Turning an unconverged T2′ solve into a rigorous bound

Example 1: dioxirane with its C–H4 and C–H5 bonds stretched to 1.25 Å, in 6-31+G

Dioxirane (CH₂O₂, SMILES C1OO1, with its heavy atoms numbered from the left), with its C–H4 and C–H5 bonds stretched from 1.09 to 1.25 Å. Its nuclei are fixed at these points, in Å:
C 0 0 0.721
O2 0 0.702 −0.444
O3 0 −0.702 −0.444
H4 −1.059 0 1.385
H5 1.059 0 1.385
We keep 18 electrons in 40 localized RHF/6-31+G orbitals, and freeze 6 core electrons. Filled in Hartree–Fock: 1 = σ(C–O2), 2 = σ(C–O3), 3 = σ(C–H4), 4 = σ(C–H5), 5 = sp(O2), 6 = px(O2), 7 = σ(O2–O3), 8 = sp(O3), 9 = px(O3). Empty: 10 = σ*(C–O2), 11 = σ*(C–O3), 12 = σ*(C–H4), 13 = σ*(C–H5), 14 = σ*(O2–O3). Outer (empty, and beyond the valence shells): 15–22 = s, s′, px, py, pz, px′, py′, pz′ on C; 23–30 = s, s′, px, py, pz, px′, py′, pz′ on O2; 31–38 = s, s′, px, py, pz, px′, py′, pz′ on O3; 39 = s on H4; 40 = s on H5.

H is the Hamiltonian in these orbitals, defined by its integrals rounded to doubles, and E₀ is its lowest singlet energy, in this finite basis and not the continuum. Energies are in millihartree, measured from the Hartree–Fock energy, rounded to −188.46168 hartree. Hartree–Fock means the solution that our iterations reach, which need not be the lowest. Bounds are proved, rounding errors included, and other numbers are only computed. The bounds are rounded outwards, and the windows between them come from the printed numbers. A solve can stop short of its optimum, usually by under 0.1 millihartree, so two solves of the same program can differ slightly.

A lower bound L comes from a semidefinite program that writes H − L as a sum of squares, plus terms that vanish at this electron number and spin. The P, Q and G conditions supply the squares O†O in which O is a sum of terms a_p a_q (P), of terms a†_p a†_q (Q), or of terms a†_p a_q and a constant (G). The T2′ condition supplies (C + u)†(C + u) + (C + v)(C + v)†, whose three-body parts cancel. Here C is a sum of cubic terms a†_p a_q a_r, and u and v are sums of single annihilators. We use the doublet part of T2′, in which C has spin ½ and is a sum of terms E_pq a_r, where E_pq = a†_p↑ a_q↑ + a†_p↓ a_q↓. The dual program minimizes the energy over one- and two-electron density matrices that give the vanishing terms a zero mean and no allowed square a negative one. No real state need have these relaxed density matrices.

An upper bound comes from a trial state, for which we try two or more choices of orbitals and starting point, suggested by a rough solve with T2′, and keep the most promising. Apart from the bound, we compute the state's second-order perturbation correction, from a random sample of its terms if there are too many to sum.

A selected-CI trial state of about 1 million determinants in natural orbitals gives E₀ ≤ −372.5, and second-order perturbation theory would lower its energy by 8.2. P, Q and G give E₀ ≥ −484.4, so the window between the bounds is 111.9 wide.

An iterative solver never satisfies the identity exactly. Any coefficients prove some bound. Subtract the Q, G and T2′ squares and the vanishing terms from H, choosing the latter so that no one-electron part is left. What remains is a constant c plus a sum over pairs of electrons of one two-electron operator K, which in an exact certificate would be the Gram matrix of the P squares. Each pair contributes at least K's lowest eigenvalue λ for its spin. A singlet of N = 18 electrons has N(N + 2)/8 = 45 singlet pairs and 3N(N − 2)/8 = 108 triplet pairs. So E₀ ≥ c + 45 λ(singlet) + 108 λ(triplet). In the tables we round c and each λ down, and work out that bound from them.

We add T2′, and solve with an augmented Lagrangian method that works on the squares' coefficients directly. It penalizes the identity's squared error, its Lagrange multipliers are the density matrices, and each step is one quasi-Newton update. We stop after various numbers of steps. The energy of the density matrices is no bound, as they aren't yet feasible or optimal.
steps | energy of the density matrices | c | λ(singlet) | λ(triplet) | E₀ ≥
20 | −390.1 | −905.87 | −57.2 | −23.4 | −6007.1
45 | −377.8 | −521.62 | −19.7 | −4.17 | −1858.5
75 | −381.4 | −399.96 | −6.02 | −2.21 | −909.6
115 | −383.8 | −353.65 | −4.32 | −0.925 | −648.0
165 | −383.1 | −377.03 | −5.33 | −1.03 | −728.2
225 | −383.2 | −379.68 | −4.72 | −0.799 | −678.4
380 | −382.7 | −383.72 | −0.806 | −0.120 | −433.0
620 | −382.8 | −383.03 | −1.49 | −0.171 | −468.6
860 | −383.3 | −383.75 | −1.04 | −0.0992 | −441.3

Look at step 75, where the eigenvalues cost about 45·6.02 + 108·2.21 = 509.6. That assumes that every pair sits in K's lowest eigenvector. Here are its three lowest for each spin, with their largest components on pairs of orbitals, and the number of pairs that the trial state has in each.
spin | eigenvalue | largest components | pairs in the trial state
singlet | −6.02 | 0.34 (39,3) + 0.31 (16,3) + 0.25 (40,4) | 0.014
singlet | −5.82 | 0.41 (21,8) − 0.29 (21,2) + 0.26 (21,11) | 0.003
singlet | −5.67 | 0.35 (16,4) + 0.30 (40,4) + 0.27 (15,13) | 0.009
triplet | −2.21 | 0.67 (21,4) − 0.36 (21,3) − 0.27 (21,9) | 0.005
triplet | −1.84 | 0.40 (16,4) − 0.33 (16,3) − 0.27 (16,9) | 0.022
triplet | −1.61 | 0.39 (16,7) + 0.32 (14,5) − 0.28 (14,8) | 0.11

One remedy bounds the remainder with P, Q and G in place of P alone. We hold that step's T2′ squares fixed, multiply their sum by a factor θ, and solve the cheaper program for the other squares. Taking θ below 1 leaves a share of H to absorb the error. For an exact certificate it would cost at most (1 − θ) times the gain of T2′ over P, Q and G.
θ | E₀ ≥ | window
1 | −438.0 | 65.5
0.98 | −394.2 | 21.7
0.95 | −389.8 | 17.3
0.9 | −393.5 | 21.0
0.8 | −402.6 | 30.1

Another remedy repairs the identity. From step 75 we stop optimizing the bound, and only minimize the identity's squared error over the coefficients of all the squares.
repair steps | c | λ(singlet) | λ(triplet) | E₀ ≥
2 | −405.87 | −3.48 | −1.12 | −683.5
5 | −395.42 | −1.55 | −0.343 | −502.3
10 | −387.60 | −0.270 | −0.156 | −416.6
20 | −384.81 | −0.0143 | −0.0041 | −385.9
40 | −384.61 | −0.0001 | −0.0001 | −384.7

Such a direct repair can cost the bound more than it needs to. A gradual one first goes on optimizing with the density matrices held fixed, while it raises the penalty on the error in three stages of 40 steps. Here are both, from each stop. From the 30th repair step on we check the bound now and then, until the error is negligible or we reach 300 steps, and give the best.
steps | E₀ ≥, after a direct repair | after a gradual one
20 | −471.3 | −388.9
45 | −388.1 | −385.0
75 | −384.7 | −384.1
115 | −383.9 | −383.7
165 | −383.5 | −383.4
225 | −383.3 | −383.3
380 | −383.2 | −383.2
620 | −383.2 | −383.2
860 | −383.2 | −383.2
A converged solve gives E₀ ≥ −383.2, a window of 10.7.

Example 2: carbonyl ylide with the three bonds at C3 in one plane, in the valence orbitals of 6-31G

The definitions and methods carry over from above, with every symbol now referring to this example.

Carbonyl ylide (C₂H₄O, SMILES C=[O+][CH2-], with its heavy atoms numbered from the left), with the three bonds at C3 in one plane. Its nuclei are fixed at these points, in Å:
C1 −0.111 0.15 −1.151
O −0.011 −0.409 0.002
C3 0.119 0.154 1.15
H4 −0.213 −0.504 −1.994
H5 −0.093 1.222 −1.271
H6 0.16 1.226 1.26
H7 0.185 −0.498 1.998
We keep 18 electrons in 16 localized RHF/6-31G valence orbitals, freeze 6 core electrons and leave out everything beyond the span of the intrinsic atomic orbitals (built on a minimal ANO-RCC basis). Filled in Hartree–Fock: 1 = σ(C1–O), 2 = π(C1–O–C3), 3 = p(C1) − p(C3), 4 = σ(C1–H4), 5 = σ(C1–H5), 6 = sp(O), 7 = σ(O–C3), 8 = σ(C3–H6), 9 = σ(C3–H7). Empty: 10 = σ*(C1–O), 11 = π*(C1–O–C3), 12 = σ*(C1–H4), 13 = σ*(C1–H5), 14 = σ*(O–C3), 15 = σ*(C3–H6), 16 = σ*(C3–H7).

Energies are in millihartree, measured from the Hartree–Fock energy, rounded to −152.68234 hartree.

A selected-CI trial state of about 500,000 determinants in localized orbitals gives E₀ ≤ −219.6, and second-order perturbation theory would lower its energy by 0.07. P, Q and G give E₀ ≥ −283.6, so the window between the bounds is 64.0 wide.

A singlet of N = 18 electrons has N(N + 2)/8 = 45 singlet pairs and 3N(N − 2)/8 = 108 triplet pairs. So E₀ ≥ c + 45 λ(singlet) + 108 λ(triplet).

We add T2′, and solve with an augmented Lagrangian method that works on the squares' coefficients directly. We stop after various numbers of steps.
steps | energy of the density matrices | c | λ(singlet) | λ(triplet) | E₀ ≥
20 | −203.0 | −829.15 | −87.7 | −24.0 | −7367.7
45 | −219.8 | −305.21 | −16.9 | −3.62 | −1456.7
75 | −223.9 | −226.04 | −2.53 | −0.751 | −421.0
115 | −222.2 | −219.71 | −1.13 | −0.308 | −303.9
165 | −222.8 | −220.46 | −0.757 | −0.222 | −278.6
225 | −221.0 | −221.79 | −0.261 | −0.198 | −255.0
380 | −221.6 | −221.59 | −0.0506 | −0.0295 | −227.1

Look at step 115, where the eigenvalues cost about 45·1.13 + 108·0.308 = 84.1.
spin | eigenvalue | largest components | pairs in the trial state
singlet | −1.13 | 0.74 (3,3) − 0.61 (11,11) − 0.16 (11,2) | 0.81
singlet | −0.847 | 0.58 (6,2) + 0.42 (8,2) + 0.39 (5,2) | 0.92
singlet | −0.688 | 0.71 (6,6) − 0.31 (9,4) − 0.25 (8,5) | 0.92
triplet | −0.308 | 0.94 (13,5) − 0.15 (6,5) + 0.11 (9,4) | 0.18
triplet | −0.257 | 0.89 (10,5) − 0.25 (5,1) − 0.15 (3,2) | 0.47
triplet | −0.239 | 0.65 (11,4) + 0.52 (4,3) − 0.27 (12,3) | 1.09

One remedy bounds the remainder with P, Q and G in place of P alone.
θ | E₀ ≥ | window
1 | −226.0 | 6.4
0.995 | −222.2 | 2.6
0.99 | −222.3 | 2.7
0.97 | −223.2 | 3.6
0.95 | −224.2 | 4.6

Another remedy repairs the identity. From step 115 we stop optimizing the bound, and only minimize the identity's squared error over the coefficients of all the squares.
repair steps | c | λ(singlet) | λ(triplet) | E₀ ≥
2 | −220.67 | −0.926 | −0.147 | −278.3
5 | −221.41 | −0.280 | −0.0485 | −239.3
10 | −221.77 | −0.0199 | −0.0059 | −223.4
20 | −221.78 | −0.0003 | −0.0001 | −221.9
40 | −221.78 | −0.0001 | −0.0001 | −221.8

steps | E₀ ≥, after a direct repair | after a gradual one
20 | −262.5 | −222.5
45 | −229.3 | −222.2
75 | −222.3 | −221.9
115 | −221.8 | −221.8
165 | −221.7 | −221.7
225 | −221.7 | −221.7
380 | −221.7 | −221.7
A converged solve gives E₀ ≥ −221.7, a window of 2.1.

Example 3: propadienone with its C3–O bond stretched to 1.55 Å, in the valence orbitals of 6-31G

The definitions and methods carry over from above, with every symbol now referring to this example.

Propadienone (C₃H₂O, SMILES C=C=C=O, with its heavy atoms numbered from the left), with its C3–O bond stretched from 1.17 to 1.55 Å. Its nuclei are fixed at these points, in Å:
C1 −0.057 −1.954 0
C2 0.171 −0.659 0
C3 −0.049 0.594 0
O −0.012 2.144 0
H5 0.76 −2.661 0
H6 −1.056 −2.375 0
We keep 20 electrons in 18 localized RHF/6-31G valence orbitals, freeze 8 core electrons and leave out everything beyond the span of the intrinsic atomic orbitals (built on a minimal ANO-RCC basis). Filled in Hartree–Fock: 1 = σ(C1–C2), 2 = πz(C1–C2–C3), 3 = σ(C1–H5), 4 = σ(C1–H6), 5 = σ(C2–C3), 6 = π(C2–C3), 7 = σ(C3–O), 8 = πz(C3–O), 9 = s(O), 10 = p(O). Empty: 11 = πz*(C1–C2), 12 = σ*(C1–C2), 13 = σ*(C1–H5), 14 = σ*(C1–H6), 15 = σ*(C2–C3), 16 = π*(C2–C3), 17 = σ*(C3–O), 18 = πz*(C3–O).

Energies are in millihartree, measured from the Hartree–Fock energy, rounded to −189.33871 hartree.

A selected-CI trial state of about 2 million determinants in localized orbitals gives E₀ ≤ −298.8, and second-order perturbation theory would lower its energy by 0.27. P, Q and G give E₀ ≥ −396.0, so the window between the bounds is 97.2 wide.

A singlet of N = 20 electrons has N(N + 2)/8 = 55 singlet pairs and 3N(N − 2)/8 = 135 triplet pairs. So E₀ ≥ c + 55 λ(singlet) + 135 λ(triplet).

We add T2′, and solve with an augmented Lagrangian method that works on the squares' coefficients directly. We stop after various numbers of steps.
steps | energy of the density matrices | c | λ(singlet) | λ(triplet) | E₀ ≥
20 | −263.9 | −1133.23 | −52.3 | −32.1 | −8343.3
45 | −289.2 | −518.30 | −19.5 | −8.80 | −2778.8
75 | −308.6 | −324.02 | −6.67 | −2.09 | −973.1
115 | −307.4 | −303.55 | −2.38 | −0.742 | −534.7
165 | −310.8 | −305.48 | −1.90 | −0.496 | −477.0
225 | −302.6 | −306.88 | −1.60 | −0.248 | −428.4
380 | −305.7 | −304.07 | −0.921 | −0.231 | −386.0
620 | −305.3 | −304.59 | −0.419 | −0.116 | −343.3

Look at step 45, where the eigenvalues cost about 55·19.5 + 135·8.80 = 2260.5.
spin | eigenvalue | largest components | pairs in the trial state
singlet | −19.5 | 0.55 (18,11) + 0.42 (18,8) + 0.37 (8,8) | 0.55
singlet | −18.3 | 0.84 (18,17) − 0.33 (17,11) − 0.24 (18,7) | 0.15
singlet | −13.0 | 0.70 (16,16) − 0.33 (6,6) + 0.29 (17,16) | 0.29
triplet | −8.80 | 0.68 (18,17) + 0.35 (17,11) − 0.32 (18,7) | 0.48
triplet | −7.54 | 0.53 (18,10) + 0.43 (18,16) − 0.34 (10,8) | 0.80
triplet | −5.38 | 0.52 (18,16) + 0.47 (16,11) − 0.31 (16,8) | 0.32

One remedy bounds the remainder with P, Q and G in place of P alone.
θ | E₀ ≥ | window
1 | −583.8 | 285.0
0.995 | −564.0 | 265.2
0.99 | −546.9 | 248.1
0.95 | −465.7 | 166.9
0.9 | −411.8 | 113.0

Another remedy repairs the identity. From step 45 we stop optimizing the bound, and only minimize the identity's squared error over the coefficients of all the squares.
repair steps | c | λ(singlet) | λ(triplet) | E₀ ≥
2 | −435.53 | −18.4 | −6.91 | −2380.4
5 | −338.31 | −15.0 | −4.17 | −1726.3
10 | −348.26 | −5.90 | −2.68 | −1034.6
20 | −345.71 | −0.400 | −0.106 | −382.1
40 | −344.91 | −0.0039 | −0.0011 | −345.3
80 | −344.90 | −0.0001 | −0.0001 | −345.0

steps | E₀ ≥, after a direct repair | after a gradual one
20 | −438.1 | −308.1
45 | −344.9 | −307.0
75 | −309.7 | −306.4
115 | −306.2 | −305.9
165 | −305.8 | −305.6
225 | −305.6 | −305.5
380 | −305.4 | −305.4
620 | −305.3 | −305.3
A converged solve gives E₀ ≥ −305.3, a window of 6.5.

Example 4: nitromethane with its C–H7 bond stretched to 1.80 Å, in 6-31+G

The definitions and methods carry over from above, with every symbol now referring to this example.

Nitromethane (CH₃NO₂, SMILES C[N+](=O)[O-], with its heavy atoms numbered from the left), with its C–H7 bond stretched from 1.09 to 1.80 Å. Its nuclei are fixed at these points, in Å:
C −0.013 0.072 −1.288
N −0.003 0.011 0.179
O3 0.001 1.06 0.774
O4 −0.015 −1.083 0.684
H5 −1.052 0.094 −1.62
H6 0.483 0.983 −1.615
H7 0.786 −1.398 −1.953
We keep 24 electrons in 54 localized RHF/6-31+G orbitals, and freeze 8 core electrons. Filled in Hartree–Fock: 1 = σ(C–N), 2 = σ(C–H5), 3 = σ(C–H6), 4 = σ(C–H7), 5 = σ(N–O3), 6 = π(N–O3), 7 = σ(N–O4), 8 = π(N–O4), 9 = s(O3), 10 = p(O3), 11 = s(O4), 12 = p(O4). Empty: 13 = σ*(C–N), 14 = σ*(C–H5), 15 = σ*(C–H6), 16 = σ*(C–H7), 17 = σ*(N–O3), 18 = π*(O3–N–O4), 19 = σ*(N–O4). Outer (empty, and beyond the valence shells): 20–27 = s, s′, px, py, pz, px′, py′, pz′ on C; 28–35 = s, s′, px, py, pz, px′, py′, pz′ on N; 36–43 = s, s′, px, py, pz, px′, py′, pz′ on O3; 44–51 = s, s′, px, py, pz, px′, py′, pz′ on O4; 52 = s on H5; 53 = s on H6; 54 = s on H7.

Energies are in millihartree, measured from the Hartree–Fock energy, rounded to −243.41106 hartree.

A selected-CI trial state of about 1 million determinants in localized orbitals gives E₀ ≤ −510.3, and second-order perturbation theory would lower its energy by 30.9. P, Q and G give E₀ ≥ −708.3, so the window between the bounds is 198.0 wide.

A singlet of N = 24 electrons has N(N + 2)/8 = 78 singlet pairs and 3N(N − 2)/8 = 198 triplet pairs. So E₀ ≥ c + 78 λ(singlet) + 198 λ(triplet).

We add T2′, and solve with an augmented Lagrangian method that works on the squares' coefficients directly. We stop after various numbers of steps.
steps | energy of the density matrices | c | λ(singlet) | λ(triplet) | E₀ ≥
20 | −506.1 | −1139.40 | −65.1 | −30.6 | −12276.0
45 | −546.1 | −673.60 | −25.3 | −5.51 | −3738.0
75 | −550.7 | −603.80 | −9.66 | −2.78 | −1907.8
115 | −554.3 | −584.61 | −6.59 | −2.01 | −1496.7
165 | −554.4 | −564.80 | −5.46 | −1.90 | −1366.9
225 | −552.2 | −539.88 | −4.60 | −1.34 | −1164.0
380 | −548.9 | −549.33 | −0.641 | −0.229 | −644.7
620 | −548.6 | −549.78 | −2.04 | −0.304 | −769.1
860 | −549.3 | −548.81 | −0.510 | −0.0430 | −597.2

Look at step 45, where the eigenvalues cost about 78·25.3 + 198·5.51 = 3064.4.
spin | eigenvalue | largest components | pairs in the trial state
singlet | −25.3 | 0.75 (18,18) − 0.31 (6,6) − 0.29 (8,8) | 0.41
singlet | −23.1 | 0.62 (16,16) − 0.54 (4,4) − 0.15 (23,4) | 0.48
singlet | −13.0 | 0.44 (8,8) + 0.41 (6,6) + 0.38 (18,18) | 0.36
triplet | −5.51 | 0.87 (18,16) − 0.17 (38,16) − 0.15 (18,17) | 0.060
triplet | −4.97 | 0.48 (19,8) + 0.48 (18,7) − 0.25 (18,11) | 0.19
triplet | −4.37 | 0.51 (18,17) − 0.25 (18,5) + 0.24 (18,1) | 0.21

One remedy bounds the remainder with P, Q and G in place of P alone.
θ | E₀ ≥ | window
1 | −945.0 | 434.7
0.995 | −899.5 | 389.2
0.99 | −863.3 | 353.0
0.97 | −771.6 | 261.3
0.8 | −624.7 | 114.4

Another remedy repairs the identity. From step 45 we stop optimizing the bound, and only minimize the identity's squared error over the coefficients of all the squares.
repair steps | c | λ(singlet) | λ(triplet) | E₀ ≥
2 | −784.32 | −18.1 | −3.71 | −2930.7
5 | −726.20 | −15.1 | −2.18 | −2335.7
10 | −630.51 | −6.92 | −1.45 | −1457.4
20 | −582.57 | −0.512 | −0.207 | −663.5
40 | −576.12 | −0.0219 | −0.0042 | −578.7
80 | −576.07 | −0.0001 | −0.0001 | −576.1

steps | E₀ ≥, after a direct repair | after a gradual one
20 | −794.5 | −568.0
45 | −576.1 | −553.6
75 | −555.4 | −551.5
115 | −551.5 | −550.3
165 | −550.2 | −549.8
225 | −549.5 | −549.4
380 | −549.2 | −549.2
620 | −549.1 | −549.1
860 | −549.1 | −549.1
A converged solve gives E₀ ≥ −549.1, a window of 38.8.

Example 5: dihydroxycarbene with its O1–C–O3–H5 dihedral at 180°, in 6-31G

The definitions and methods carry over from above, with every symbol now referring to this example.

Dihydroxycarbene (CH₂O₂, SMILES O[C]O, with its heavy atoms numbered from the left), turned about its C–O3 bond so that the dihedral O1–C–O3–H5 is 180° (from 0°). Its nuclei are fixed at these points, in Å:
O1 0.639 −0.377 −0.877
C −0.44 −0.208 −0.193
O3 −0.345 0.458 0.906
H4 1.469 0.02 −0.505
H5 −1.182 0.582 1.425
We keep 18 electrons in 28 localized RHF/6-31G orbitals, and freeze 6 core electrons. Filled in Hartree–Fock: 1 = sp(O1), 2 = p(O1), 3 = σ(O1–C), 4 = σ(O1–H4), 5 = sp(C), 6 = σ(C–O3), 7 = sp(O3), 8 = p(O3), 9 = σ(O3–H5). Empty: 10 = σ*(O1–C), 11 = σ*(O1–H4), 12 = p(C), 13 = σ*(C–O3), 14 = σ*(O3–H5). Outer (empty, and beyond the valence shells): 15–18 = s, px, py, pz on O1; 19–22 = s, px, py, pz on C; 23–26 = s, px, py, pz on O3; 27 = s on H4; 28 = s on H5.

Energies are in millihartree, measured from the Hartree–Fock energy, rounded to −188.58802 hartree.

A selected-CI trial state of about 500,000 determinants in localized orbitals gives E₀ ≤ −332.0, and second-order perturbation theory would lower its energy by 8.2. P, Q and G give E₀ ≥ −435.3, so the window between the bounds is 103.3 wide.

A singlet of N = 18 electrons has N(N + 2)/8 = 45 singlet pairs and 3N(N − 2)/8 = 108 triplet pairs. So E₀ ≥ c + 45 λ(singlet) + 108 λ(triplet).

We add T2′, and solve with an augmented Lagrangian method that works on the squares' coefficients directly. We stop after various numbers of steps.
steps | energy of the density matrices | c | λ(singlet) | λ(triplet) | E₀ ≥
20 | −334.4 | −968.86 | −48.2 | −17.4 | −5017.1
45 | −345.7 | −432.69 | −17.0 | −2.93 | −1514.2
75 | −347.7 | −325.40 | −5.68 | −1.34 | −725.8
115 | −345.1 | −346.55 | −3.13 | −1.03 | −598.7
165 | −344.8 | −341.32 | −3.18 | −0.548 | −543.7
225 | −344.2 | −336.56 | −2.95 | −0.322 | −504.1
380 | −344.3 | −343.82 | −0.457 | −0.0319 | −367.9

Look at step 115, where the eigenvalues cost about 45·3.13 + 108·1.03 = 252.1.
spin | eigenvalue | largest components | pairs in the trial state
singlet | −3.13 | 0.34 (28,24) + 0.30 (28,22) + 0.27 (22,14) | 0.000
singlet | −2.28 | 0.70 (5,1) + 0.26 (5,2) − 0.21 (5,4) | 0.66
singlet | −2.21 | 0.82 (5,2) − 0.35 (12,5) − 0.24 (5,1) | 0.71
triplet | −1.03 | 0.83 (7,1) − 0.22 (24,1) − 0.16 (9,1) | 2.18
triplet | −0.982 | 0.83 (8,1) + 0.21 (7,2) − 0.19 (12,1) | 2.20
triplet | −0.915 | 0.76 (14,1) − 0.40 (28,1) − 0.16 (14,4) | 0.099

One remedy bounds the remainder with P, Q and G in place of P alone.
θ | E₀ ≥ | window
1 | −373.9 | 41.9
0.995 | −354.4 | 22.4
0.99 | −352.6 | 20.6
0.97 | −349.6 | 17.6
0.95 | −349.6 | 17.6

Another remedy repairs the identity. From step 115 we stop optimizing the bound, and only minimize the identity's squared error over the coefficients of all the squares.
repair steps | c | λ(singlet) | λ(triplet) | E₀ ≥
2 | −345.74 | −1.79 | −0.559 | −486.7
5 | −350.44 | −0.517 | −0.168 | −391.9
10 | −346.11 | −0.214 | −0.0637 | −362.7
20 | −344.61 | −0.0181 | −0.0039 | −345.9
40 | −344.55 | −0.0002 | −0.0001 | −344.6
80 | −344.55 | −0.0001 | −0.0001 | −344.6

steps | E₀ ≥, after a direct repair | after a gradual one
20 | −384.9 | −348.1
45 | −349.0 | −345.2
75 | −345.1 | −344.6
115 | −344.6 | −344.3
165 | −344.2 | −344.1
225 | −344.1 | −344.1
380 | −344.0 | −344.0
A converged solve gives E₀ ≥ −344.0, a window of 12.0.